Temple and Schur bounds for Ni₅ as a 5-site fragment of the triangular lattice

All 5 sites are Ni²⁺ (s = 1). H = Σ J Sᵢ·Sⱼ over 6 bonds (model values, cm⁻¹):
J = 5 on 1–3
J = 4 on 1–2, 2–3, 2–4, 3–4
J = 3 on 3–5
Bound E(S), the lowest energy of total spin S, and find the ground state's spin.

Bounds are rounded outwards (lower ones down, upper ones up), and the squared elements w and the terms of Schur's sum are rounded up. Errors and differences come from the printed numbers.

With S(…) summing spins, H is H₀ = 4 S(1,4)·S₂ + 4 S(1,2,4,5)·S₃ plus V = S₁·S₃ − S₃·S₅. If S(1,4), S(1,2,4) and S(1,2,4,5) have spins a, b and c, H₀ has Kambe's levels ε = −2 a(a+1) + 2 b(b+1) − 2 c(c+1) + 2 S(S+1) − 8. Piece by piece,
  S₁·S₃ ≥ −1×(1 + 1) = −2
  −S₃·S₅ ≥ −1×1 = −1
So V ≥ −2 − 1 = −3.

By Weyl, a sector's nth level is at least its nth ε − 3; ρ is this bound for n = 2. Its first Kambe state has ⟨H⟩ = η ≥ E, where each bond of V adds J × projection factors × the dot product of the groups it joins. V's squared elements w to other states follow from 6j symbols, and only nonzero ones are listed. Temple gives E ≥ η − Σw/(ρ − η) if η < ρ. The Schur complement gives E ≥ L if L < ρ and Σ w/(ε − 3 − L) ≤ η − L.

S = 1, 15 multiplets: (a, b, c) = (2, 1, 2) at ε = −24, (2, 1, 1) at −16, (1, 1, 2) at −16, (2, 2, 2) at −16, …
  η = −24 + 1×(3/8)×(−3) − 1×(1/2)×(−3) = −23.625, and ρ = −19.
  To (2, 1, 1) at −16: w = (3×1 + 4×1)²×5/192 < 1.277
  To (1, 1, 2) at −16: w = 15/64 < 0.2344
  To (2, 2, 2) at −16: w = 27/320 < 0.08438
  To (1, 0, 1) at −12: w < 0.2315
  To (1, 1, 1) at −8: w < 0.04341
  To (2, 2, 1) at −8: w = 1/320 = 0.003125
  To (1, 2, 2) at −8: w = 1/320 = 0.003125
  To (1, 2, 1) at 0: w < 0.0001158
  Temple: E ≥ −23.625 − 1.8770558/4.625 ≥ −24.031.
  Schur: L = −23.976 works, as 1.277/4.976 + 0.2344/4.976 + 0.08438/4.976 + 0.2315/8.976 + 0.04341/12.976 + 0.003125/12.976 + 0.003125/12.976 + 0.0001158/20.976 ≤ 0.2567 + 0.0472 + 0.017 + 0.0258 + 0.0034 + 0.0003 + 0.0003 + 0.0001 = 0.3508 ≤ 0.351.

S = 2, 15 multiplets: (a, b, c) = (2, 2, 3) at ε = −20, (2, 1, 2) at −16, (1, 2, 3) at −12, (2, 1, 1) at −8, …
  η = −20 + 1×(5/18)×(−4) − 1×(1/3)×(−4) = −178/9, between −19.7778 and −19.7777, and ρ = −19.
  To (2, 1, 2) at −16: w = 21/100 = 0.21
  To (1, 2, 3) at −12: w < 0.1482
  To (1, 1, 2) at −8: w = 7/20 = 0.35
  To (2, 2, 2) at −8: w = (5×1 + 12×1)²×7/1620 < 1.249
  To (2, 3, 3) at −8: w < 0.0247
  To (1, 2, 2) at 0: w < 0.01297
  To (2, 3, 2) at 4: w < 0.0004939
  Temple: E ≥ −19.7778 − 1.9953639/0.7777 ≥ −22.344.
  Schur: L = −20.165 works, as 0.21/1.165 + 0.1482/5.165 + 0.35/9.165 + 1.249/9.165 + 0.0247/9.165 + 0.01297/17.165 + 0.0004939/21.165 ≤ 0.1803 + 0.0287 + 0.0382 + 0.1363 + 0.0027 + 0.0008 + 0.0001 = 0.3871 ≤ 0.3872.

S = 0, 6 multiplets: (a, b, c) = (2, 1, 1) at ε = −20, (1, 0, 1) at −16, (1, 1, 1) at −12, (2, 2, 1) at −12, …
  η = −20 + 1×(3/8)×(−2) − 1×(1/2)×(−2) = −19.75, and ρ = −19.
  To (1, 0, 1) at −16: w < 0.5556
  To (1, 1, 1) at −12: w < 0.1042
  To (2, 2, 1) at −12: w = 3/16 = 0.1875
  To (1, 2, 1) at −4: w < 0.006945
  Temple: E ≥ −19.75 − 0.854245/0.75 ≥ −20.889.
  Schur: L = −20.251 works, as 0.5556/1.251 + 0.1042/5.251 + 0.1875/5.251 + 0.006945/13.251 ≤ 0.4442 + 0.0199 + 0.0358 + 0.0006 = 0.5005 ≤ 0.501.

Diagonalization certifies −23.847904 ≤ E(1) ≤ −23.847903. Errors from that upper end, relative to η − E ≈ −23.625 + 23.847903 = 0.222903, with Schur and Ritz keeping the lowest Kambe states exactly:
  Weyl: ≥ −27 (1414%)
  Temple: ≥ −24.031 (82%)
  1 state: ≥ −23.976 (57%), ≤ −23.625 (100%)
  4 states: ≥ −23.8576 (4.4%), ≤ −23.821 (12%)
  7 states: ≥ −23.8495 (0.72%), ≤ −23.8405 (3.3%)
  10 states: ≥ −23.847999 (0.043%), ≤ −23.84727 (0.28%)
  13 states: ≥ −23.847910 (<0.01%), ≤ −23.847838 (0.029%)

For other spins Weyl gives E(3) ≥ −15 from (2, 3, 4), E(4) ≥ 1 from (2, 3, 4), E(5) ≥ 21 from (2, 3, 4). So S = 1 is lowest, by between −20.251 + 23.847903 = 3.596903 and −19.7777 + 23.847904 = 4.070204 cm⁻¹.